Bounds on an excitation energy: 4 electrons in 4 orbitals of nitrous oxide with its N1–N2–O angle at 125°

Nitrous oxide (N₂O, SMILES [N-]=[N+]=O, with its heavy atoms numbered from the left), with its N1–N2–O angle set to 125°. It lies in the xy plane. Bond lengths in Å: N1–N2 1.11; N2–O 1.15. We keep 4 electrons in 4 localized RHF/cc-pVDZ orbitals, and freeze the other 18. Filled in the mean field: 1 = π(N1–N2), 2 = πz(N1–N2). Empty: 3 = πz*(N1–N2–O), 4 = π*(N1–N2).
H = Σ h_pq E_pq + ½ Σ (pq|rs) (E_pq E_rs − δ_qr E_ps), where E_pq = a†_p↑ a_q↑ + a†_p↓ a_q↓. It is defined by these rounded integrals, in millihartree, with h_pq = h_qp and (pq|rs) = (qp|rs) = (rs|pq). Any others are small, and are set to zero.
h11 = −2341, h22 = −2250, h33 = −1712, h44 = −1860, h14 = 33, h23 = 64
(11|11) = 621, (11|22) = 515, (11|33) = 523, (11|44) = 546, (22|22) = 594, (22|33) = 529, (22|44) = 538, (33|33) = 560, (33|44) = 503, (44|44) = 602
(12|12) = 24, (13|13) = 30, (14|14) = 151, (23|23) = 142, (24|24) = 19, (34|34) = 20
(11|14) = −84, (11|23) = −56, (22|14) = 27, (22|23) = 37, (33|14) = −40, (33|23) = −44, (44|14) = 38, (44|23) = 43
(12|13) = −11, (12|24) = 3, (12|34) = 18, (13|24) = 14, (13|34) = −9, (14|23) = 112, (24|34) = 6

How far is the second singlet level of one symmetry above the first, and what is that state made of? Answer with proved bounds. The answer is for this Hamiltonian, not the real molecule. The exact low levels and their states were computed first, by diagonalization. No proof relies on them, but they were used to pose the problem, and help to choose the symmetry, where to start, which bounds to try or keep and when to stop. A ket such as |u20d⟩ is the normalized, spin-adapted configuration with those occupations n1, n2, …, where u and d are single electrons that raise and lower the running spin by ½ (Condon–Shortley phases, creators in orbital order). Numbers are shown rounded, so 0.00 need not be exactly zero, and bounds are rounded outwards. Any number whose inputs aren't all shown comes from unrounded values, and a list of the lowest or largest may stop within a tie.

Setting up
Every term of H conserves the parity of n2 + n3. E₁ ≤ E₂ ≤ … are the levels of H on the 12 singlet configurations of 4 electrons with n2 + n3 even.
Measure energies from ⟨2200|H|2200⟩ = 2h11 + 2h22 + (11|11) + (22|22) + 4(11|22) − 2(12|12) = −2·2341 − 2·2250 + 621 + 594 + 4·515 − 2·24 = −5955. The mean field of |2200⟩, F_pq = h_pq + Σ_r n_r [(pq|rr) − ½(pr|rq)], has F11 = −714, F22 = −650, F33 = 220 and F44 = 138.
The lowest diagonal energies:
  |2200⟩ at 0
  ⟨u20d|H|u20d⟩ = F44 − F11 − (11|44) + 2(14|14) = 138 + 714 − 546 + 2·151 = 608 (π → π*)
  ⟨2ud0|H|2ud0⟩ = F33 − F22 − (22|33) + 2(23|23) = 220 + 650 − 529 + 2·142 = 625 (πz → πz*)
  |2002⟩ at 658

A lower bound on E₃
Bounds on E₃, E₄, E₅ and E₆ were sought with six model spaces from a greedy search, and the one below was picked for a wide gap, favouring fewer states to follow. Gershgorin's theorem, with positive weights w, comes from a square (w_g c_f ± w_f c_g)² in the amplitudes of each two coupled configurations. Outside a chosen model space, it puts H above the diagonal matrix G_f = H_ff − R_f/w_f, with R_f = Σ |H_fg| w_g over the others outside. If the model space has m configurations, then by min-max level m + 1 is at least the lowest row G_f.
Take |2200⟩, |u20d⟩, |2ud0⟩, |uudd⟩, |2002⟩, |udud⟩ and |0202⟩ as the model space. To reach a target t, start at w = 1 and keep raising each weight to the first whole number above R_f/(H_ff − t).
Take the target t = 0.6 H_ff + 230, the best for the fold below of ten that were tried, each raised by bisection as far as limited weights allow. One row falls short, needing 348/195 = 1.8 for |2020⟩. The weights settle at 21 for |2020⟩; 15 for |u02d⟩; 11 for |0ud2⟩; 9 for |0022⟩; 5 for |0220⟩. For example:
  |2020⟩: 1062 − (173·15 to |u02d⟩ + 151·9 to |0022⟩ + 24·5 to |0220⟩)/21 = 868
  |u02d⟩: 1589 − (172.5·21 to |2020⟩ + 206·11 to |0ud2⟩ + 4.2·5 to |0220⟩)/15 = 1195
Let i and j run over a model space, and on the span of the other configurations let H be at least a diagonal matrix with entries b_f > e. Completing the square in their amplitudes folds them into the effective Hamiltonian M_ij = H_ij − Σ_f H_if H_fj/(b_f − e) (Löwdin's partitioning). As H − e has no more negative eigenvalues than M − e, and M falls as e rises, level k is at least the lesser of e and M's k-th eigenvalue.
Fold into |2200⟩, |u20d⟩, |2ud0⟩, |uudd⟩, |2002⟩, |udud⟩ and |0202⟩, with b_f = 0.6 H_ff + 230 and e = 570. This e is a round value near the best one, which was found numerically. The largest terms:
  |2020⟩: couplings 142, 0, −115, 194, 20, −76, 0; H_ff = 1062, b_f − e = 297
  |u02d⟩: couplings 0, 142, 210, 22, 13, 11, 0; H_ff = 1589, b_f − e = 613
  |0220⟩: couplings 30, −13, 16, −24, 0, 22, 20; H_ff = 1017, b_f − e = 270
  |0ud2⟩: couplings 0, 210, 151, 67, −16, −56, 256; H_ff = 1589, b_f − e = 613
  |0022⟩: couplings 0, 0, 0, 170, 30, −126, 142; H_ff = 1945, b_f − e = 827
Then:
  M11 = 0 − 142²/297 − 30²/270 = −71
  M22 = 608 − 210²/613 − 142²/613 − 13²/270 = 503
  M33 = 625 − 210²/613 − 115²/297 − 151²/613 − … = 471
  M44 = 1073 − 194²/297 − 170²/827 − 67²/613 − … = 901
  M23 = 206 − 210·151/613 − 142·210/613 + 13·16/270 = 106
M's lower triangle:
  |2200⟩: −71
  |u20d⟩: 1.4, 502.6
  |2ud0⟩: 53, 106.4, 471
  |uudd⟩: 80, 71, −15, 901
  |2002⟩: 9, −2, 16, −42, 655
  |udud⟩: −92, −64.5, 35, −128, 30, 773
  |0202⟩: 149, 86, −64, 139, 25, −33, 912
Its lowest eigenvalues are −113, 361, 585, 643 and 691. So E₃ ≥ 570.

Trial states for E₁ and E₂
The eigenvalues θ₁ ≤ θ₂ ≤ … of H in a trial space of selected configurations (Ritz values) bound the levels from above. Their unit vectors φ_k, with the largest coefficient positive, have residuals r_k = (H − θ_k)φ_k outside that space. Select |2200⟩, |u20d⟩, |2ud0⟩, |uudd⟩, |2002⟩, |udud⟩ and |0202⟩, and follow two states. Their matrix's lower triangle:
  |2200⟩: 0
  |u20d⟩: 0, 608
  |2ud0⟩: 0, 206, 625
  |uudd⟩: 169.7, 100, −67, 1073
  |2002⟩: 19, −4.2, 8.5, −24, 658
  |udud⟩: −126, −82, 56, −211, 22, 819
  |0202⟩: 151, 172.5, 0, 194, 24, −76, 1045
Then θ = (−53.4, 373.1) and |r|² = (17300, 4710). Here φ₁ = 0.98|2200⟩ − 0.12|0202⟩ − 0.12|uudd⟩ + 0.11|udud⟩ + …; φ₂ = 0.73|u20d⟩ − 0.64|2ud0⟩ − 0.13|0202⟩ + 0.13|udud⟩ + …. Lehmann's bound is Temple's for m states at once. If level m + 1 is at least β > θ_m, then levels 1 to m are at least the eigenvalues, in order, of the matrix L_kl = θ_k δ_kl − r_k·r_l/√((β − θ_k)(β − θ_l)). With β = 570, L11 = −53.4 − 17280/623 = −81.1, L22 = 373.08 − 4710/196.9 = 349.16 and L12 = −5180/√(623·196.9) = −15. Its eigenvalues give E₁ ≥ −81.7 and E₂ ≥ 349.6. From here, aim for a window of at most 1 on E₂ − E₁.
Large residuals:
  |2020⟩: H_ff = 1062, r₁ = 0.976·142 − 0.12·194 − 0.11·76 + 0.043·115 + … = 112, r₂ = 35
  |u02d⟩: H_ff = 1589, r₁ = −0.02, r₂ = −0.64·210 + 0.73·142 + 0.13·11 − 0.062·22 + … = −31
  |0220⟩: H_ff = 1017, r₁ = 0.976·30 + 0.12·24 + 0.11·22 − 0.12·20 + … = 31, r₂ = −21
  |0022⟩: H_ff = 1945, r₁ = −0.116·170 − 0.12·142 − 0.11·126 − 0.029·30 = −51, r₂ = −44
This step's goal is to bring the window on E₁ below 0.46. Steps of up to four configurations were tried, but the best of each size falls short of that, so settle for a smaller one. Add |2020⟩, |0220⟩ and |0022⟩, the best three of these for the windows on E₁ and E₂. Then θ = (−67.87, 368.72) and |r|² = (1240, 645). With β = 570, L11 = −67.866 − 1240/638 = −69.81, L22 = 368.7173 − 645.5/201.283 = 365.5104 and L12 = 734/√(638·201.283) = 2.05. Its eigenvalues give E₁ ≥ −69.82 and E₂ ≥ 365.52. Choosing by |r₂| gives θ = (−67.32, 369.04), |r|² = (1870, 743), E₁ ≥ −70.28, E₂ ≥ 365.37. Stop short of the aim, a window of at most 1 on E₂ − E₁, as at most two more configurations could mix in.

Result
E₂ lies in [365.52, 368.72] and E₁ lies in [−69.82, −67.86]. So the excitation energy, E₂ − E₁, is between 365.52 + 67.86 = 433.38 and 368.72 + 69.82 = 438.54, or in [11.79, 11.94] eV. Diagonalization gives E₂ − E₁ = 436.8 (computed).

The state of E₂
Here φ₁ = 0.97|2200⟩ − 0.12|0202⟩ + 0.11|udud⟩ − 0.11|2020⟩ + …; φ₂ = 0.72|u20d⟩ − 0.65|2ud0⟩ − 0.14|2200⟩ − 0.14|0202⟩ + …. As E₁ ≤ −67.86 and E₃ ≥ 570, every other level is at least 201 from θ₂. The part of φ₂ on those levels is then at most |r| over that distance, so φ₂ is within arcsin(25.4/201) = 0.13 radians of the true state. Angles obey the triangle inequality, so in the true state these configurations have the weights:
  |u20d⟩: cos²(arccos 0.719 ± 0.13), in [0.38, 0.65]
  |2ud0⟩: cos²(arccos 0.648 ± 0.13), in [0.29, 0.55]

A second case: 5 electrons in a doublet, with the same Hamiltonian

How far is the third doublet level of one symmetry above the first, and what is that state made of? Answer with proved bounds. Again the exact levels and states were used to pose the problem, and help to choose the symmetry, where to start, which bounds to try or keep and when to stop.

Setting up
Every term of H conserves the parity of n2 + n3. E₁ ≤ E₂ ≤ … are the levels of H on the 10 doublet configurations of 5 electrons with n2 + n3 even.
Measure energies from ⟨220u|H|220u⟩ = 2h11 + 2h22 + h44 + (11|11) + (22|22) + 4(11|22) + 2(11|44) + 2(22|44) − 2(12|12) − (14|14) − (24|24) = −2·2341 − 2·2250 − 1860 + 621 + 594 + 4·515 + 2·546 + 2·538 − 2·24 − 151 − 19 = −5817. The mean field of |220u⟩ has F11 = −243.5, F22 = −121.5, F33 = 713, F44 = 439, F14 = 19 and F23 = 40.
The lowest diagonal energies:
  |220u⟩ at 0
  ⟨2uud|H|2uud⟩ = F33 − F22 − (22|33) + (24|24) + (34|34) = 713 + 121.5 − 529 + 19 + 20 = 344.5 (πz → πz*)
  ⟨u202|H|u202⟩ = F44 − F11 + ½(44|44) − (11|44) + ½(14|14) = 439 + 243.5 + ½·602 − 546 + ½·151 = 513 (π → π*)
  |u220⟩ at 560

A lower bound on E₄
A short sum of squares and the bootstrap with a penalty were tried first, but gave no gap wide enough to keep. Bounds on E₄, E₅, E₆ and E₇ were sought with four model spaces from a greedy search, and the one below was picked for a wide gap, favouring fewer states to follow.
Take |220u⟩, |u202⟩ and |2uud⟩ as the model space. Equal weights give:
  |u220⟩: 560 − (22.6 to |2udu⟩ + 19 to |u022⟩ + 13 to |022u⟩ + 14.6 to 3 others) = 491
  |2udu⟩: 589.5 − (148.5 to |u022⟩ + 58 to |202u⟩ + 22.6 to |u220⟩ + 50.8 to 3 others) = 309.6
The other five rows are at least 631. So E₄ ≥ 309. No weights can lift every row above a configuration's second-order energy, the lowest root of t = H_ff − Σ H_fg²/(H_gg − t), since each neighbour g needs w_g ≥ |H_fg| w_f/(H_gg − t). The lowest root, for |2udu⟩, is t = 589.5 − 148²/(1423 − t) − 23²/(560 − t) − 58²/(991 − t) − … = 535. The true limit for weights is 519 (computed), the lowest level outside the model space if every coupling is made negative.
Take the target t = 510, which bisection finds to be the highest multiple of 10 that weights of up to 40 reach. Two rows fall short, needing 69/50 = 1.4 for |u220⟩ and 280/79.5 = 3.5 for |2udu⟩. The weights settle at 13 for |2udu⟩; 9 for |u220⟩; 4 for |202u⟩; 3 for |udu2⟩, |uud2⟩ and |u022⟩; 1 elsewhere. For example:
  |u220⟩: 560 − (23·13 to |2udu⟩ + 19·3 to |u022⟩ + 60 to 4 others)/9 = 514
  |2udu⟩: 589.5 − (148.5·3 to |u022⟩ + 58·4 to |202u⟩ + 325 to 4 others)/13 = 512
So E₄ ≥ 510.

Trial states for E₁, E₂ and E₃
Select |220u⟩, |u202⟩ and |2uud⟩, and follow three states. Their matrix's lower triangle:
  |220u⟩: 0
  |u202⟩: −38, 513
  |2uud⟩: −7.3, −22.05, 344.5
Then θ = (−3.0, 342.1, 518.45) and |r|² = (41500, 3370, 78700). Here φ₁ = 1.00|220u⟩ + 0.07|u202⟩ + 0.03|2uud⟩; φ₂ = 0.99|2uud⟩ + 0.12|u202⟩ − 0.03|220u⟩; φ₃ = 0.99|u202⟩ − 0.12|2uud⟩ − 0.07|220u⟩. With β = 510, which isn't above θ₃, there's no bound yet.
Large residuals:
  |2udu⟩: H_ff = 589.5, r₁ = 46, r₂ = −20, r₃ = −0.990·146 − 0.071·57 + 0.12·0.87 = −148
  |202u⟩: H_ff = 991, r₁ = 0.997·142 + 0.026·7.3 = 142, r₂ = 2.4, r₃ = −11
  |u220⟩: H_ff = 560, r₁ = 10, r₂ = −2.8, r₃ = 0.990·20 − 0.071·9 + 0.12·4.9 = 20
  |uud2⟩: H_ff = 1009, r₁ = −108, r₂ = 23, r₃ = 0.990·153 + 0.071·120 − 0.12·0.50 = 160
  |udu2⟩: H_ff = 885, r₁ = 81, r₂ = −35, r₃ = −0.990·104 − 0.071·89 + 0.12·20 = −107
  |u022⟩: H_ff = 1423, r₁ = 11, r₂ = 34, r₃ = 0.990·142 − 0.12·17 = 138.5
Add all but |u220⟩ and |u022⟩, the best four of these for the windows on E₁, E₂ and E₃. Then θ = (−42.38, 329.66, 378.49) and |r|² = (968, 1040, 1000). With β = 510, L11 = −42.38 − 968/552 = −44.13, L22 = 329.66 − 1044/180.3 = 323.87, L33 = 378.492 − 1000/132 = 370.9, L12 = −601/√(552·180.3) = −1.9, L13 = −557/√(552·132) = −2.1 and L23 = −573/√(180.3·132) = −3.7. Its eigenvalues give E₁ ≥ −44.16, E₂ ≥ 323.5 and E₃ ≥ 371.1. Choosing by |r₂| gives θ = (−26.94, 328.94, 378.50), |r|² = (16600, 279, 992), E₁ ≥ −57.93, E₂ ≥ 327.28, E₃ ≥ 371.18. From here, aim for a window of at most 2 on E₃ − E₁.
Large residuals:
  |u220⟩: H_ff = 560, r₁ = 5.8, r₂ = 12, r₃ = 29
  |u022⟩: H_ff = 1423, r₁ = 13, r₂ = 30, r₃ = 5.6
  |022u⟩: H_ff = 1062, r₁ = 28, r₂ = 5.1, r₃ = 11
Add |u220⟩, the best one of these for the windows on E₁ and E₃. Then θ = (−42.44, 328.98, 374.05) and |r|² = (923, 826, 82.8). With β = 510, L11 = −42.438 − 923/552 = −44.11, L22 = 328.985 − 826/181 = 324.4, L33 = 374.053 − 82.8/136 = 373.44, L12 = −499/√(552·181) = −1.6, L13 = −258/√(552·136) = −0.94 and L23 = −61.9/√(181·136) = −0.39. Its eigenvalues give E₁ ≥ −44.12, E₂ ≥ 324.4 and E₃ ≥ 373.44. Instead, |u022⟩ gives θ = (−42.51, 328.76, 378.46), |r|² = (793, 156, 958), E₁ ≥ −43.96, E₃ ≥ 371.32; |022u⟩ gives θ = (−43.07, 329.62, 378.30), |r|² = (208, 1020, 856), E₁ ≥ −43.46, E₃ ≥ 372.02. Stop short of the aim, a window of at most 2 on E₃ − E₁, as at most two more configurations could mix in.

Result
The states that were shown but not kept give E₁ ≥ −43.46 and E₁ ≤ −43.07. That meets the aim after all.
E₃ lies in [373.44, 374.06] and E₁ lies in [−43.46, −43.07]. So the excitation energy, E₃ − E₁, is between 373.44 + 43.07 = 416.51 and 374.06 + 43.46 = 417.52, or in [11.333, 11.362] eV. Diagonalization gives E₃ − E₁ = 417.18 (computed).

The state of E₃
Here φ₁ = 0.98|220u⟩ − 0.12|202u⟩ − 0.10|2udu⟩ + 0.09|uud2⟩ + …; φ₂ = 0.83|2uud⟩ + 0.47|u202⟩ + 0.27|2udu⟩ + 0.11|udu2⟩ + …; φ₃ = 0.65|u202⟩ − 0.56|2uud⟩ + 0.45|2udu⟩ − 0.15|u220⟩ + …. As E₂ ≤ 328.99 and E₄ ≥ 510, every other level is at least 45 from θ₃. The part of φ₃ on those levels is then at most |r| over that distance, so φ₃ is within arcsin(9.10/45.1) = 0.21 radians of the true state. Angles obey the triangle inequality, so in the true state these configurations have the weights:
  |u202⟩: cos²(arccos 0.653 ± 0.21), in [0.23, 0.64]
  |2uud⟩: cos²(arccos 0.5593 ± 0.21), in [0.14, 0.52]
  |2udu⟩: cos²(arccos 0.452 ± 0.21), in [0.06, 0.40]